Extended Bose–Hubbard model on the square lattice with diagonals at fixed chemical potential: moment bootstrap

Each site of the infinite square lattice with diagonals (both diagonals of every square are bonds) holds any number of bosons, n = b†b. A site has 4 side bonds and 4 diagonal bonds.
H = −Σ_side (b_i†b_j + h.c.) − ½ Σ_diagonal (b_i†b_j + h.c.) + ½ Σ_side n_i n_j + ¼ Σ_diagonal n_i n_j + (5/2) Σ n_i(n_i − 1) − ½ Σ n_i.
Bound e, the lowest energy per site over all particle numbers.

Bounds and proved ranges are rounded outwards (lower ends down, upper ends up). Gaps come from the rounded bounds.

For a first lower bound, dropping (b_i − b_j)†(b_i − b_j) ≥ 0 and n_i n_j ≥ 0 from every bond leaves (5/2)n(n − 1) − (13/2)n on each site. For n = 0, 1, 2, … this convex function starts 0, −13/2, −8, −9/2, 4, so e ≥ −8.

Trial states give the upper bounds −3.084 from a mean-field product with ⟨n⟩ = 0.93 and |⟨b⟩| = 0.94; −3.127 from a product of clusters of 4 sites.

The bootstrap works with the moments of a large periodic lattice's ground state, which stays a ground state when averaged over the space group, complex conjugation and the global phase. Let 1 be a neighbour of site 0 across a side bond and 2 be a neighbour across a diagonal bond, and average over the choices. Then
e = −½⟨n⟩ + (5/2)⟨b†²b²⟩ − 4⟨b₀†b₁⟩ − 2⟨b₀†b₂⟩ + ⟨n₀n₁⟩ + ½⟨n₀n₂⟩.
Minimizing this under constraints that the ground state obeys gives a lower bound. For any operators O, the matrix ⟨O†O′⟩ is positive (positivity), and ⟨[H, O]⟩ = 0 (stationarity). As no O can lower the energy, the matrix G(O, O′) = ½⟨O†[H, O′] + O′†[H, O]⟩ is positive too (stability). For example,
G(b, b) = ½⟨n⟩ − 5⟨b†²b²⟩ + 4⟨b₀†b₁⟩ + 2⟨b₀†b₂⟩ − 2⟨n₀n₁⟩ − ⟨n₀n₂⟩
G(b†, b†) = −1/2 + (25/2)⟨n⟩ + 5⟨b†²b²⟩ − 4⟨b₀†b₁⟩ − 2⟨b₀†b₂⟩ + 2⟨n₀n₁⟩ + ⟨n₀n₂⟩
G(n, n) = 4⟨b₀†b₁⟩ + 2⟨b₀†b₂⟩
G(b², b²) = −4⟨b†²b²⟩ − 10⟨b†³b³⟩ + 8⟨b₀†²b₀b₁⟩ + 4⟨b₀†²b₀b₂⟩ − 4⟨b₀†²b₁†b₀²b₁⟩ − 2⟨b₀†²b₂†b₀²b₂⟩
G(b†b², b†b²) = −(9/2)⟨b†²b²⟩ − (29/2)⟨b†³b³⟩ − 5⟨b†⁴b⁴⟩ + 8⟨b₀†²b₀b₁⟩ + 4⟨b₀†²b₀b₂⟩ − 2⟨b₀†²b₁†b₀²b₁⟩ − ⟨b₀†²b₂†b₀²b₂⟩ + 4⟨b₀†³b₀²b₁⟩ + 2⟨b₀†³b₀²b₂⟩ − 2⟨b₀†³b₁†b₀³b₁⟩ − ⟨b₀†³b₂†b₀³b₂⟩
G(b†², b†²) = 8 + 88⟨n⟩ + 64⟨b†²b²⟩ + 10⟨b†³b³⟩ − 16⟨b₀†b₁⟩ − 8⟨b₀†b₂⟩ + 16⟨n₀n₁⟩ + 8⟨n₀n₂⟩ − 8⟨b₀†²b₀b₁⟩ − 4⟨b₀†²b₀b₂⟩ + 4⟨b₀†²b₁†b₀²b₁⟩ + 2⟨b₀†²b₂†b₀²b₂⟩
G(b, b†b²) = −(9/2)⟨b†²b²⟩ − 5⟨b†³b³⟩ + 4⟨b₀†²b₀b₁⟩ + 2⟨b₀†²b₀b₂⟩ − 2⟨b₀†²b₁†b₀²b₁⟩ − ⟨b₀†²b₂†b₀²b₂⟩

The first rung is positivity for the operators 1, b₀², b₀³, and b, b† and n on site 0 and its 8 neighbours. Later rungs add stationarity and stability, which grow with the moments in use, and these groups of operators with their adjoints (not counting any that the first rung has):
hops (16 operators): b_i†b_j, n_j on bonds at site 0
far (32 operators): b within two steps
cubics (82 operators): b_i, n_i b_i, n_i b_j, b_i†b_j² on the hops' bonds
pairs (33 operators): b_i², b_i b_j there
quartics (49 operators): b_i†²b_i², b_i†²b_i b_j, n_i n_j there
integers: ⟨O†(n₀ − m)(n₀ − m − 1)O′⟩ is positive, for m = 0…3 and O of degree 2 or less
Each dual certificate is checked in interval arithmetic. Its residual is controlled by a priori bounds ⟨b†ᵏbᵏ⟩ ≤ 2.3, 3.0, 4.8, 8.6, … for k = 1, 2, …, which follow from G(bᵏ, bᵏ) ≥ 0.

Each row keeps the earlier constraints. Where there was a choice, the first column shows the gap that each candidate would leave, and the best was taken. Gaps to −3.127 are relative to the size of the best trial state's hopping energy, which is 5.28.
gap if added | added | moments | largest matrix | e ≥ | gap | seconds (other candidates excluded)
– | first rung | 13 | 10 | −5.063 | 37% | 0.03
– | stationarity and stability | 46 | 10 | −5.063 | 37% | 0.04
hops 7.3%, far 37%, cubics 8.8%, pairs 37%, quartics 35%, integers 35% | hops | 261 | 26 | −3.510 | 7.3% | 0.2
far 7.3%, cubics 5.0%, pairs 5.5%, quartics 4.7%, integers 7.2% | quartics | 613 | 75 | −3.376 | 4.7% | 1
far 4.7%, cubics 4.4%, pairs 4.7%, integers 4.6% | cubics | 1878 | 75 | −3.360 | 4.4% | 17
far 3.6%, pairs 4.4%, integers 4.4% | far | 2707 | 75 | −3.316 | 3.6% | 40
pairs 3.6%, integers 3.6% | integers | 2707 | 75 | −3.315 | 3.6% | 39
– | pairs | 2709 | 75 | −3.314 | 3.5% | 44
The last rung has 114 stationarity equations. Its gap is 5.6% without stability, 4.7% without hops, 4.6% without cubics, 4.4% without far, 4.1% without quartics, 3.6% without integers, 3.6% without pairs and still 3.5% without stationarity.

Some optimal moments of the first and last rungs follow. They are uncertified, and quantities at an optimum use their unrounded values. Extremizing a moment on the last rung, with the energy held below the best trial state's, proves a range for it. A dash marks a first-rung moment that isn't in e, or a range that wasn't calculated.
moment | first rung | last rung | proved range
⟨n⟩ | 1.12 | 0.95 | 0.87 to 1.01
⟨b†²b²⟩ | 0.14 | 0.54 | 0.42 to 0.61
⟨b₀†b₁⟩ | 1.12 | 0.91 | 0.81 to 0.95
⟨b₀†b₂⟩ | 1.125 | 0.899 | –
⟨n₀n₁⟩ | 1.266 | 0.826 | –
⟨b†³b³⟩ | – | 0.182 | –
At the last optimum, G(b, b†b²)² ≤ G(b, b) G(b†b², b†b²) reads 0.747² ≤ 0.720 × 2.43. The bounds leave open whether the density is exactly 1. In all, −3.314 ≤ e ≤ −3.127. Fitted to the last rung's moments, the operator A ≈ b₀ + 0.3n₀b₀ − 0.32 Σ_side b_j + 0.02 Σ_diagonal b_j − 0.013n₀ Σ_side b_j + 0.028n₀ Σ_diagonal b_j − 0.054 Σ_side n_j b_j + 0.028 Σ_diagonal n_j b_j has ⟨A†A⟩ = 0.00074 before rounding, against 0.95 for its first term alone, so its square is a nearly tight constraint.

With stationarity, stability, hops, quartics and cubics added, at other chemical potentials:
coefficient of Σ n | e ≥ | trial state's e | ⟨n⟩
2 | −1.39 | −1.21 | 0.49 to 0.69
3/4 | −2.27 | −2.06 | 0.66 to 0.86
−7/4 | −4.67 | −4.40 | 1.00 to 1.19
−3 | −6.17 | −5.88 | 1.17 to 1.35